Free energy of a mixed-spin Heisenberg cluster of six sites

Quantum spins a, c, d, e, f of size 3/2 and b of size 1/2 have H = ΣJ S·S′ = a·b + b·c + b·d + c·e + d·f. With ħ and Boltzmann's constant 1, bound F = −T ln Z at T = 2.

Bounds are rounded outwards (lower ones down, upper ones up), and the gaps between them come from the printed numbers.

There are 4⁵ × 2 = 2048 states. With X = S(S + 1) = 15/4 and 3/4, the means mₙ of Hⁿ over them are m₁ = 0, m₂ = ΣJ²XX′/3 = (3×(3/4)×(15/4) + 2×(15/4)²)/3 = 195/16 and, with no triangles, m₃ = −ΣJ³XX′/6 = −(3×(3/4)×(15/4) + 2×(15/4)²)/6 = −195/32. Exact integer traces give the next ones as 93765/256, −149715/256, 62954775/4096, −391598025/8192.

Adding angular momenta, b·(a + d) ≥ −2, c·(b + e) ≥ −9/2 and d·f ≥ −15/4, so H ≥ −41/4. Parallel spins give the ceiling 27/4.

Z/2048 is the mean over the spectrum of φ(x) = exp(−(1/2)x), whose derivatives alternate in sign. A Gauss, Radau or Lobatto rule replaces the spectrum by a few weighted nodes with the same first K moments. It fixes none, one or both of those two ends as nodes, and the others are the roots of an orthogonal polynomial. By Hermite's remainder it overestimates Z if it has a node at −41/4, and otherwise underestimates it.
K = 2: Radau gives (195/1876) φ(−41/4) + 0.8961 φ(195/164) ≈ 17.481 + 0.494, so F ≥ −21.028.
   Radau gives (243/308) φ(−65/36) + (65/308) φ(27/4) ≈ 1.9459 + 0.0072, so F ≤ −16.588.
K = 3: Lobatto gives 0.048105 φ(−41/4) + 0.8026 φ(−195/304) + 0.1493 φ(27/4) ≈ 8.090 + 1.106 + 0.005, so F ≥ −19.688.
   Gauss, from the roots of 16x² + 8x − 195, gives (13/28) φ(−15/4) + (15/28) φ(13/4) ≈ 3.028 + 0.105, so F ≤ −17.533.
K = 4: Radau, from the roots of 73008x² − 113720x − 711165, gives 0.021984 φ(−41/4) + 0.5724 φ(−2.438) + 0.4056 φ(3.996) ≈ 3.697 + 1.937 + 0.055, so F ≥ −18.727.
   Radau, from the roots of 10192x² + 38072x − 64675, gives 0.28145 φ(−5.0037) + 0.62788 φ(1.2682) + 0.09067 φ(27/4) ≈ 3.4351 + 0.3330 + 0.0031, so F ≤ −17.904.
K = 5: Lobatto, from the roots of x² + 1.683x − 7.662, gives 0.01184 φ(−41/4) + 0.38836 φ(−3.7346) + 0.5272 φ(2.052) + 0.07260 φ(27/4) ≈ 1.991 + 2.513 + 0.189 + 0.002, so F ≥ −18.343.
   Gauss, from the roots of x³ + 1.52511x² − 29.2903x − 12.4935, gives 0.16431 φ(−6.0353) + 0.58474 φ(−0.41989) + 0.2509 φ(4.930) ≈ 3.35902 + 0.72134 + 0.02133, so F ≤ −18.072.
K = 6: Radau, from the roots of x³ − 0.96129x² − 25.417x + 11.726, gives 0.006717 φ(−41/4) + 0.25234 φ(−4.8186) + 0.5465 φ(0.4572) + 0.1944 φ(5.323) ≈ 1.1296 + 2.8076 + 0.4348 + 0.0136, so F ≥ −18.206.
   Radau, from the roots of x³ + 5.45069x² − 14.6264x − 37.4039, gives 0.100239 φ(−6.79325) + 0.4748 φ(−1.769) + 0.3703 φ(3.112) + 0.05463 φ(27/4) ≈ 2.993 + 1.150 + 0.078 + 0.002, so F ≤ −18.130.

Twenty traces took 2 s. Gaps are relative to −T ln 2048 − F, which is 2.91 at the last row's midpoint, and K = 11 is skipped.
K | F ≥ | F ≤ | gap
6 | −18.206 | −18.130 | 2.6%
7 | −18.170 | −18.150 | 0.69%
8 | −18.1589 | −18.1547 | 0.14%
9 | −18.15694 | −18.15607 | 0.030%
10 | −18.15647 | −18.15630 | 0.0058%
12 | −18.1563744 | −18.1563700 | 0.00015%
13 | −18.15637205 | −18.15637143 | 2.1×10⁻⁵%
For the lower bound at K = 6, the bond-by-bond floor −45/4 gives −18.227, and the floor −9.54 from a certified diagonalization gives −18.193.

Lieb's coherent-state bounds put Z/2048 between those of classical spins of lengths S and S + 1. On this tree they are products of sinh(u)/u over bonds, where u is |J|/T times the two lengths. The shorter spins have u = 3/8 (×3), 9/8 (×2) and the longer ones 15/8 (×3), 25/8 (×2), so −23.59 ≤ F ≤ −16.19.

The susceptibility has χT = tr M²e^(−H/T)/Z, with M = ΣSᶻ. The same rules bound that trace, on the spectrum weighted by M², and it is divided by the opposite bound on Z. The mean of M² over all states is ΣX/3 = 13/2, that of M²H is (2/9)ΣJXX′ = 65/8, and higher powers of H give 2655/32, 28685/128, 1246505/512, 15555345/2048. With K = 12:
T | F ≥ | F ≤ | χT ≥ | χT ≤
8 | −61.768 | −61.767 | 5.524 | 5.525
4 | −32.033 | −32.032 | 4.662 | 4.663
2 | −18.157 | −18.156 | 3.382 | 3.383
1 | −12.446 | −12.443 | 2.14 | 2.16
1/2 | −10.55 | −10.41 | 0.99 | 2.05